How low can the lattice energy of rigid-ion Cs₂ZrCl₆ be, over all crystal structures?

Ions are modelled as classical hard spheres with central point charges: Cs⁺ of radius 1.7 Å, Zr⁴⁺ of radius 0.75 Å and Cl⁻ of radius 1.8 Å. Two ions that don't overlap have the energy Z_i Z_j/r, with r in Å, so the unit is e²/(4πε₀ Å), about 14.4 eV. The radii only define a model, which needn't reproduce a real compound. Bound E₀, the infimum of the Ewald energy per formula unit over all periodic arrangements with the composition Cs₂ZrCl₆, at any density and with any cell.

Bounds are rounded outwards (lower ones down, upper ones up), and the separate crystals' energies up. Gaps come from the printed bounds, as does the final percentage saved, which is rounded up.

Onsager spreads each charge over its ion's surface. By Newton's theorem no pair energy changes, and the total with the self-energies Z²/(2R) is a nonnegative field energy. So E₀ ≥ −(2/1.7 + 16/0.75 + 6/1.8)/2 ≈ −(1.1765 + 21.3333 + 3.3333)/2 ≥ −12.93. Shells of like sign may overlap, since that only lowers their repulsion. So the cations' shells can grow by δ if the anions' shrink by δ. The best δ solves 2/(1.7 + δ)² + 16/(0.75 + δ)² = 6/(1.8 − δ)², and δ = 0.85 gives E₀ ≥ −(2/2.55 + 16/1.6 + 6/0.95)/2 ≈ −(0.7843 + 10 + 6.3158)/2 ≥ −8.56.

The contact distances are Cs–Cs 3.4, Cs–Zr 2.45, Cs–Cl 3.5, Zr–Zr 1.5, Zr–Cl 2.55, Cl–Cl 3.6, and the radius ratios are 0.94 and 0.42. Each structure type (or its antitype) below has its free parameters tuned within a range and is shrunk until ions touch. Only the nearest shells are listed.
type | Cl around Cs | Cl around Zr | touching, to 0.5% | volume (Å³) | E, at most
K₂PtCl₆ | 12 at 4.19, 12 at 6.91 | 6 at 2.55, 24 at 6.79 | Zr–Cl, Cl–Cl | 411 | −6.289
The first is Fm-3m with a = 11.81, Cs at (1/4, 1/4, 1/4), Zr at (0, 0, 0), Cl at (0.216, 0, 0). Separate crystals, 2 CsCl (CsCl type, −0.5036 each) + ZrCl₄ (SnF₄ type, −5.4358), give −6.443, which is lower.
The K₂PtCl₆ type lies 2.271 above the better smearing bound. No shells overlap in it, so all of that is field energy.

More generally, replace each pair energy by a smooth h_ij(r) that is no larger beyond contact. If the matrix of Fourier transforms ĥ_ij(k) is positive semidefinite, the sum of h over all pairs and self-pairs is a sum of squares over k, so E₀ ≥ −[2h_CsCs(0) + h_ZrZr(0) + 6h_ClCl(0)]/2. A semidefinite program takes h_ij as a Gaussian-smoothed pair energy plus a polynomial in r² times a Gaussian, and interval arithmetic verifies it. Its dual is the relaxed optimum, a set of neighbour shells (uncertified, and counted only above 0.02 neighbours) that no crystal need have. Gaps are relative to the best lattice energy found.
method | Cl touching Cs | Cl touching Zr | h_CsCs(0), h_ZrZr(0), h_ClCl(0) | lower bound | gap | seconds (per Gaussian width)
ionic radii | – | – | 0.588, 21.333, 0.556 | −12.93 | 101% | –
shifted radii | – | – | 0.392, 10.000, 1.053 | −8.56 | 33% | –
degree 3 | 0 | 10.8 | 0.337, 7.258, 1.093 | −7.245 | 12% | 2.0
degree 7 | 2.16 | 9.24 | 0.319, 7.267, 1.023 | −7.022 | 9.0% | 2.1
degree 15 | 2.18 | 9.14 | 0.317, 7.274, 1.016 | −7.002 | 8.7% | 4.2
degree 23 | 2.17 | 9.13 | 0.317, 7.274, 1.016 | −7.002 | 8.7% | 6.8
So −7.002 ≤ E₀ ≤ −6.443.

nearest shells | relaxed optimum | K₂PtCl₆ type
Cs around Cs | 5.91 at 8.17, 1.45 at 10.73 | 6 at 5.90, 12 at 8.35
Zr around Cs | 1.83 at 5.85, 2.25 at 9.48 | 4 at 5.11, 12 at 9.79
Cl around Cs | 2.17 at 3.50, 6.28 at 6.08 | 12 at 4.19, 12 at 6.91
Zr around Zr | 8.18 at 4.92, 6.47 at 6.11 | 12 at 8.35, 6 at 11.81
Cl around Zr | 9.13 at 2.55, 34.5 at 5.13 | 6 at 2.55, 24 at 6.79
Cl around Cl | 12 at 3.60, 13.4 at 5.45 | 4 at 3.61, 4 at 4.74
Without the hard cores between like charges, the bound falls to −7.70, and the optimum has Cl–Cl pairs at 2.55.

So forming Cs₂ZrCl₆ from the separate crystals above can save at most 8.7% of their lattice energy.